The order of the low levels of BeHeH⁵⁺ (isosceles triangle with apex angle 120°, R = 0.6 bohr)

Two electrons move in the continuum around fixed nuclei: Be and H are each a distance R from He, at an angle of 120°, where R = 0.6. In atomic units Ĥ = h₁ + h₂ + 1/r₁₂, with h = −∇²/2 − 4/r_Be − 2/r_He − 1/r_H. Energies omit the nuclear repulsion, 2/0.6 + 8/0.6 + 4/1.0392 ≈ 20.516. The point group is Cs, with Be at (0.31, 0, 0), He at (−0.27, −0.14, 0) and H at (−0.69, 0.29, 0). Levels are numbered 1¹A′, 2¹A′, … in each sector. How much of their order can be proved?

Bounds are rounded outwards (lower ones down, upper ones up). Gaps come from the printed numbers.

The states of h below −1.95 are counted by the eigenvalues above 1 of its Birman–Schwinger kernel. Expanding that in 1518 Sturmians, with a bound on the rest, shows that eigenvalue number 15 is at most 0.933, so there are only 14: 10×a′ + 4×a″. Gaussian orbitals |i⟩ approximate those, and 9×a′ + 4×a″ more allow for correlation. Bounds on their residuals prove h ≥ Σ eᵢ|i⟩⟨i| − 1.95(1 − P), where P projects on all 27. These are the main ones used below, with their radius about the centre of charge, their mean inverse distance from each kind of centre (which shows where they sit) and their e:

orbital | √⟨r²⟩ | ⟨1/r_Be⟩ | ⟨1/r_He⟩ | ⟨1/r_H⟩ | e
1a′ | 0.476 | 3.86 | 1.99 | 1.08 | −12.552
2a′ | 0.737 | 1.79 | 2.32 | 1.71 | −7.049
3a′ | 0.966 | 1.28 | 1.29 | 1.14 | −5.066
1a″ | 0.984 | 1.29 | 1.22 | 0.94 | −4.905
4a′ | 1.3 | 1.17 | 0.95 | 0.71 | −4.199
5a′ | 1.5 | 0.93 | 0.95 | 1.08 | −3.092

Without repulsion a configuration has its bare energy, the sum of its e. A state with an electron outside P is only known to lie above −12.552 − 1.95 = −14.502, a ceiling on every bound from these orbitals. Bazley's projection restores part of the repulsion: by Cauchy–Schwarz, 1/r₁₂ is at least the operator that is (Q r₁₂ Q)⁻¹ on a set Q of configurations and 0 elsewhere, so that replacement lowers every level. Here Q holds all 729 products, and the true Ĥ in the same space gives upper bounds (24 s). Each gap is relative to the level's distance below the one-electron ion at −12.549.

level | leading configuration (uncertified) | its bare energy | lower | upper | gap
1¹A′ | (1a′)² 98% | −12.552 − 12.552 = −25.104 | −22.935 | −22.770 | 1.6%
1³A′ | 1a′ 2a′ 99% | −12.552 − 7.049 = −19.601 | −18.409 | −18.387 | 0.38%
2¹A′ | 1a′ 2a′ 96% | −12.552 − 7.049 = −19.601 | −17.983 | −17.868 | 2.2%
2³A′ | 1a′ 3a′ 98% | −12.552 − 5.066 = −17.618 | −16.542 | −16.521 | 0.53%
3¹A′ | 1a′ 3a′ 96% | −12.552 − 5.066 = −17.618 | −16.390 | −16.337 | 1.4%
1³A″ | 1a′ 1a″ 98% | −12.552 − 4.905 = −17.457 | −16.382 | −16.363 | 0.50%
1¹A″ | 1a′ 1a″ 96% | −12.552 − 4.905 = −17.457 | −16.237 | −16.189 | 1.3%
3³A′ | 1a′ 4a′ 98% | −12.552 − 4.199 = −16.751 | −15.869 | −15.851 | 0.55%
4¹A′ | 1a′ 4a′ 95% | −12.552 − 4.199 = −16.751 | −15.752 | −15.699 | 1.7%
4³A′ | 1a′ 5a′ 92% | −12.552 − 3.092 = −15.644 | −14.926 | −14.889 | 1.6%
5¹A′ | 1a′ 5a′ 95% | −12.552 − 3.092 = −15.644 | −14.848 | −14.764 | 3.8%

The same calculation puts every other level at −14.691 or above, so exactly 6·1 + 5·3 = 21 states lie lower, counting each level's spin and spatial degeneracy. The proved order is 1¹A′ < 1³A′ < 2¹A′ < 2³A′ < {3¹A′, 1³A″} < 1¹A″ < 3³A′ < 4¹A′ < 4³A′ < 5¹A′, with overlapping enclosures in braces.

Separate Temple–Lehmann bounds with correlated Gaussians narrow 1¹A′ to [−22.7790241, −22.7789838], 1³A′ to [−18.390211, −18.389894] and 1³A″ to [−16.366840, −16.365840].

Where one configuration makes up at least half of both a triplet and a singlet of the same symmetry, the best of these enclosures test Hund's rule. The means are those of the pure configuration in each spin:

configuration | levels | ⟨r₁₂⟩ | ⟨1/r₁₂⟩ | singlet − triplet | lower level
1a′ 2a′ | 1³A′, 2¹A′ | 0.937, 0.767 | 1.24, 1.83 | [0.406894, 0.522211] | triplet
1a′ 3a′ | 2³A′, 3¹A′ | 1.04, 0.948 | 1.13, 1.38 | [0.131, 0.205] | triplet
1a′ 1a″ | 1³A″, 1¹A″ | 1.04, 0.950 | 1.13, 1.37 | [0.128840, 0.177840] | triplet
1a′ 4a′ | 3³A′, 4¹A′ | 1.27, 1.24 | 0.929, 1.13 | [0.099, 0.170] | triplet
1a′ 5a′ | 4³A′, 5¹A′ | 1.57, 1.56 | 0.788, 0.904 | [0.041, 0.162] | triplet